Bounds on the magnetization curve of the spin-1 Heisenberg antiferromagnet on a bond-depleted dice lattice, J = (2/3, 1/2, 1)

Spins 1 sit on an infinite dice lattice with 1/4 of its bonds removed. Its 2D cell has twelve sites (A, B1 to B3, C1, C2, D1 to D6), and C2(0,1) is C2 shifted by (0,1) cells. Each cell's 18 bonds form three symmetry classes:
class 1, J₁ = 2/3: B1–C1, B1–C2(0,1), B2–C1, B2–C2, B3–C1(1,−1), B3–C2 (making a connected net)
class 2, J₂ = 1/2: A–D1, A–D2, A–D3, A–D4, A–D5, A–D6 (making six-arm stars)
class 3, J₃ = 1: B1–D1, B1–D2, B2–D3(−1,0), B2–D5(−1,0), B3–D4, B3–D6 (making three-site paths)
H = Σ J Sᵢ·Sⱼ − h Σ Sᶻᵢ counts each bond once, with ħ = 1. Bound the ground-state energy per site e at every h ≥ 0, and the field h* at which all spins become polarized.

Decimal bounds and ranges are rounded outwards (lower ends down, upper ends up). Gaps and the trial energy's size come from the rounded bounds.

Let c₁, c₂, c₃ be the mean of ⟨S·S⟩ over each class, and m that of ⟨Sᶻ⟩, which by site letter is m = (1/12)m(A) + (1/4)m(B) + (1/6)m(C) + (1/2)m(D). Then e = (1/3)c₁ + (1/4)c₂ + (1/2)c₃ − hm. A piece with total spin T has Tᶻ ≤ T, so any rising line under its levels, plotted against T, is an operator inequality in Tᶻ. Averaged over the piece's symmetry copies, it holds for these means in any state. S₁, S₂, … are a piece's spins as listed, and a sum of spins shares its letter with its quantum number.

The bond B1–C1 has levels −2, −1, 1 at T = 0, 1, 2, so c₁ ≥ max[−2, m(B) + m(C) − 2, 2m(B) + 2m(C) − 3].
The bond A–D1 likewise gives c₂ ≥ max[−2, m(A) + m(D) − 2, 2m(A) + 2m(D) − 3].
The bond B1–D1 likewise gives c₃ ≥ max[−2, m(B) + m(D) − 2, 2m(B) + 2m(D) − 3].
(a) On the three-arm star {B1, C1, D1, D2}, K = S₂+S₃+S₄ and T = S₁+K give S₁·K = (1/2)T(T+1) − (1/2)K(K+1) − 1. Its lowest level for each T is −2, −3, −4, −1, 3 at T = 0, 1, 2, 3, 4, and Tᶻ averages to m(B) + m(C) + 2m(D). So
  c₁ + 2c₃ ≥ max[−4, 3m(B) + 3m(C) + 6m(D) − 10, 4m(B) + 4m(C) + 8m(D) − 13].
(b) On the six-arm star {A, D1, D2, D3, D4, D5, D6}, K = S₂+…+S₇ and T = S₁+K give S₁·K = (1/2)T(T+1) − (1/2)K(K+1) − 1. Its lowest level for each T is −2, −3, −4, −5, −6, −7, −1, 6 at T = 0, 1, 2, 3, 4, 5, 6, 7, and Tᶻ averages to m(A) + 6m(D). So
  6c₂ ≥ max[−7, 6m(A) + 36m(D) − 37, 7m(A) + 42m(D) − 43].
(c) On the two-arm star {B1, D1, D2}, K = S₂+S₃ and T = S₁+K give S₁·K = (1/2)T(T+1) − (1/2)K(K+1) − 1. Its lowest level for each T is −2, −3, −1, 2 at T = 0, 1, 2, 3, and Tᶻ averages to m(B) + 2m(D). So
  2c₃ ≥ max[−3, 2m(B) + 4m(D) − 5, 3m(B) + 6m(D) − 7].
(d) On the four-arm star {B1, C1, D1, D2, C2(0,1)}, K = S₂+S₃+S₄+S₅ and T = S₁+K give S₁·K = (1/2)T(T+1) − (1/2)K(K+1) − 1. Its lowest level for each T is −2, −3, −4, −5, −1, 4 at T = 0, 1, 2, 3, 4, 5, and Tᶻ averages to m(B) + 2m(C) + 2m(D). So
  2c₁ + 2c₃ ≥ max[−5, 4m(B) + 8m(C) + 8m(D) − 17, 5m(B) + 10m(C) + 10m(D) − 21].

Minimizing e under these, with c₁ ≤ 1, c₂ ≤ 1, c₃ ≤ 1, |m(A)| ≤ 1, |m(B)| ≤ 1, |m(C)| ≤ 1 and |m(D)| ≤ 1, gives a broken line:
h | optimal c₁, c₂, c₃ | optimal m(A), m(B), m(C), m(D) | e ≥
0 to 2 | −1, −7/6, −3/2 | 1/3, 0, 1, 1/2 | −11/8 − (4/9)h
2 to 3 | −3/2, −7/6, −1 | 0, −1/6, 2/3, 5/6 | −31/24 − (35/72)h
3 to 10/3 | −3/2, −1, −1 | 1/6, −1/6, 2/3, 5/6 | −5/4 − (1/2)h
10/3 to 33/7 | −1, −1, −1/2 | 1/6, 1/3, 2/3, 5/6 | −5/6 − (5/8)h
33/7 to 39/8 | −1/3, −1, −1/3 | 1/6, 4/9, 8/9, 5/6 | −19/36 − (149/216)h
39/8 to 57/11 | −2/3, −1/6, −1/6 | 1/2, 7/18, 7/9, 11/12 | −25/72 − (157/216)h
57/11 to 21/4 | −1, 1, 0 | 1, 1/3, 2/3, 1 | −1/12 − (7/9)h
above 21/4 | 1, 1, 1 | 1, 1, 1, 1 | 13/12 − h
As e is concave in h, and its slope is at least −1, only the corners need proof, each by a positive combination of the inequalities. For example:
  h = 0: e = (1/6)(c₁ + 2c₃) + (1/4)c₂ + (1/6)(c₁ + c₃) ≥ −2/3 − 7/24 − 5/12 = −11/8
  h = 33/7: e = (3/14)(c₁ − 2m(B) − 2m(C)) + (1/70)(c₂ − m(A) − m(D)) + (1/7)(c₂ − 2m(A) − 2m(D)) + (5/42)(c₁ + 2c₃ − 3m(B) − 3m(C) − 6m(D)) + (13/140)(c₂ − m(A) − 6m(D)) + (11/84)(2c₃ − 3m(B) − 6m(D)) ≥ −9/14 − 1/35 − 3/7 − 25/21 − 481/840 − 11/12 = −635/168
  h = 21/4: e = (1/24)(−m(D)) + (11/48)(c₁ − 2m(B) − 2m(C)) + (7/40)(c₂ − 2m(A) − 2m(D)) + (5/48)(c₁ + 2c₃ − 4m(B) − 4m(C) − 8m(D)) + (1/80)(6c₂ − 7m(A) − 42m(D)) + (7/48)(2c₃ − 3m(B) − 6m(D)) ≥ −1/24 − 11/16 − 21/40 − 65/48 − 43/80 − 49/48 = −25/6

Trial states give upper bounds. In the cone state the spins have azimuth 0° at A, 0° at B1, 0° at B2, 0° at B3, 180° at C1, 180° at C2, 180° at D1, 180° at D2, 180° at D3, 180° at D4, 180° at D5, 180° at D6 in every cell, and one polar angle θ. So e ≤ −(13/12) sin²θ + (13/12) cos²θ − h cos θ, which is least at cos θ = (3/13)h, up to 1.
State 1 has all spins up: c₁ = 1, c₂ = 1, c₃ = 1 and m = 1, so e ≤ 13/12 − h.

The pieces are added one at a time below. Gaps are relative to 1.083, the size of the trial energy at h = 0. The last column is what the inequalities allow once e is at most the trial energy, before that is rounded.
h | e ≥ from bonds | with (a) | with (b) | with (c) | with (d) | e ≤ | gap | m over its saturated value
0 | −2.167 | −1.667 | −1.459 | −1.459 | −1.375 | −1.083 (cone) | 27% | ≤ 0.55
1 | −2.500 | −2.084 | −1.903 | −1.875 | −1.820 | −1.198 (cone) | 57% | ≤ 0.70
2 | −2.834 | −2.500 | −2.375 | −2.320 | −2.264 | −1.544 (cone) | 66% | 0.08 to 0.81
3 | −3.167 | −2.917 | −2.848 | −2.764 | −2.750 | −2.121 (cone) | 58% | 0.24 to 0.91
4 | −3.750 | −3.417 | −3.362 | −3.334 | −3.334 | −2.929 (cone) | 37% | 0.38 to 0.99
5 | −4.417 | −4.125 | −4.042 | −3.982 | −3.982 | −3.916 (state 1) | 6.1% | 0.60 to 1.00

Above h = 21/4 the lower bound equals the polarized state's energy, so h* ≤ 21/4. The cone is lower than that state up to h = 13/3. Small tilts εu, with u = 3, 6, 6, 6, −4, −4, −2, −2, −2, −2, −2, −2 on A, B1, B2, B3, C1, C2, D1, D2, D3, D4, D5, D6, do better. As Σ(uᵢ − uⱼ)² is 600, 150 and 384 by class, they change a cell's energy by ε²/2 times hΣSᵢuᵢ² − ΣJSᵢSⱼ(uᵢ − uⱼ)² = 173h − 859, which is negative for h < 859/173. So 4.965 ≤ h* ≤ 5.250.